A static Holstein distortion of the extended Hubbard model on the zigzag ladder at n = 1

Spin-½ electrons move on an infinite one-dimensional lattice with sites A and B in each cell. Each cell's bonds, with the far end's cell offset in brackets, are of two types:
  α (first neighbours): A–B, B–A(1), with t = 1, V = 1.5
  β (second neighbours): A–A(1), B–B(1), with t = 0.3, V = 0.45
Each site has four bonds.

  H = Σ_bonds [−t T_ij + V q_i q_j] + Σ_sites (U/2) q_i²,

with T_ij = Σ_σ (c†_iσ c_jσ + h.c.) and q_i = n_i − 1. Here U = 4. There is n = 1 electron per site, and e is the ground-state energy per site. A static distortion adds u n_i to H on A, and subtracts it on B, at an elastic cost Ku² per site, with |u| ≤ 4. For which K does the minimum of Φ = e(u) + Ku² provably lie at u ≠ 0, and where?

Bounds on e, Φ and |u| are rounded outwards (lower ones down, upper ones up), and the limits on K down. Gaps come from the printed numbers.

Lower bounds come from Anderson's argument. In a symmetry-averaged state equivalent terms have equal means, so one cell of H − μ Σ q_i has the same mean as any cluster operator h with the same total coefficient for each type of term. That mean is at least the lowest level of h over all particle numbers. All sites are equivalent. At u ≠ 0 only the symmetries that keep the distortion count, so some types split. The coefficients are optimized on the sites A0 B0 A1 B1, and then on A0 B0 A1 B1 A2 B2 A3, there with T_ij and S_i·S_j allowed on further pairs (S_i the spin at i), in 1 s a point. Sites are named by position, so B1 is site B of cell 1. Upper bounds are from matrix-product states of bond dimension up to 56. The gap between the two is given relative to the energy 0.7384 that the undistorted trial state gains over uncorrelated sites, filled at random so as to minimize just the on-site terms. At u = 0 these have energy 0.

At u = 0, with sites numbered from 1 as listed, the coefficients on four sites, at μ = 0.41, round to
  h = −0.98(T_12 + T_34)/2 − 1.02 T_23 − 0.6(T_13 + T_24)/2 + 0.33(q_1² + q_4²)/2 + 3.67(q_2² + q_3²)/2 + 1.57(q_1 q_2 + q_3 q_4)/2 + 1.43 q_2 q_3 + 0.9(q_1 q_3 + q_2 q_4)/2 + 0.17(q_1 + q_4)/2 − 0.99(q_2 + q_3)/2.
With 0, 1, 2, … electrons the lowest levels are about 8.72, 2.58, −1.41, −1.751, −1.783, −1.37, −0.77, 2.04, 7.08. The proved minimum gives e ≥ −1.7835/2 ≥ −0.8918.

At u = 2, the coefficients on four sites, at μ = −0.27, round to
  h = −0.17 T_12 − 0.98 T_23 − 0.85 T_34 − 0.3 T_13 − 0.3 T_24 + 0.06 q_1² + 1.94 q_3² + 1.7 q_2² + 0.3 q_4² + 1.07 q_1 q_2 + 1.57 q_2 q_3 + 0.36 q_3 q_4 + 0.45 q_1 q_3 + 0.45 q_2 q_4 − 0.33 q_1 + 2.6 q_3 − 1.48 q_2 − 0.25 q_4.
The levels are about 7.36, 0.83, −2.67, −3.260, −3.283, −3.276, −2.76, 1.17, 8.44. The proved minimum gives e ≥ −3.2833/2 ≥ −1.6417.

The table's other lower bounds, including all those on 7 sites, come from separate certificates that are not shown. Unless stated otherwise, what follows uses the better lower bound in each row.
u | lower bound, 4 sites | lower bound, 7 sites | upper bound | gap
0 | −0.8918 | −0.7697 | −0.7384 | 4.2%
0.25 | −0.9029 | −0.7812 | – | –
0.5 | −0.9372 | −0.8163 | −0.7792 | 5.0%
1 | −1.0788 | −0.9747 | −0.9583 | 2.2%
1.5 | −1.3188 | −1.2497 | −1.2453 | 0.60%
2 | −1.6417 | −1.6013 | −1.5999 | 0.19%
2.5 | −2.0222 | −1.9988 | −1.9982 | 0.081%
3 | −2.4393 | −2.4253 | −2.4249 | 0.054%
4 | −3.3351 | −3.3293 | – | –

The lattice distorts if some trial state has Φ below the lower bound at u = 0:
  u = 0.5: (−0.7697 + 0.7792)/0.5² proves it for K < 0.038
  u = 1: (−0.7697 + 0.9583)/1² proves it for K < 0.188
  u = 1.5: (−0.7697 + 1.2453)/1.5² proves it for K < 0.211
  u = 2: (−0.7697 + 1.5999)/2² proves it for K < 0.207
  u = 2.5: (−0.7697 + 1.9982)/2.5² proves it for K < 0.196
  u = 3: (−0.7697 + 2.4249)/3² proves it for K < 0.183
So u ≠ 0 for every K < 0.211. The bound from four sites would reach K < 0.177. If the trial energy at u = 0 were exact, the limit would be 0.225.

A symmetry reverses u, and e is concave in u since H is linear in it. So between grid points e lies above the chords of the lower bounds. At K = 0.17 the best trial state has Φ ≤ −1.9982 + 0.17 × 2.5² ≤ −0.9357.
range of u | slope of the chord | Φ is at least | verdict
0 to 0.25 | −0.046 | −0.7729 | excluded
0.25 to 0.5 | −0.1404 | −0.7751 | excluded
0.5 to 1 | −0.3168 | −0.8055 | excluded
1 to 1.5 | −0.55 | −0.8672 | excluded
1.5 to 2 | −0.7032 | −0.9213 | excluded
2 to 2.5 | −0.795 | −0.9408 | possible
2.5 to 3 | −0.853 | −0.9364 | possible
3 to 4 | −0.904 | −0.8953 | excluded
Solving for the crossings, and rounding outwards, leaves 2.16 ≤ |u| ≤ 2.57.

At K = 0.12, u = 3 gives Φ ≤ −1.3449, which leaves 2.99 ≤ |u| ≤ 4. At K = 0.3, u = 0 gives Φ ≤ −0.7384, which leaves |u| ≤ 0.64. At K = 1, u = 0 gives Φ ≤ −0.7384, which leaves |u| ≤ 0.21.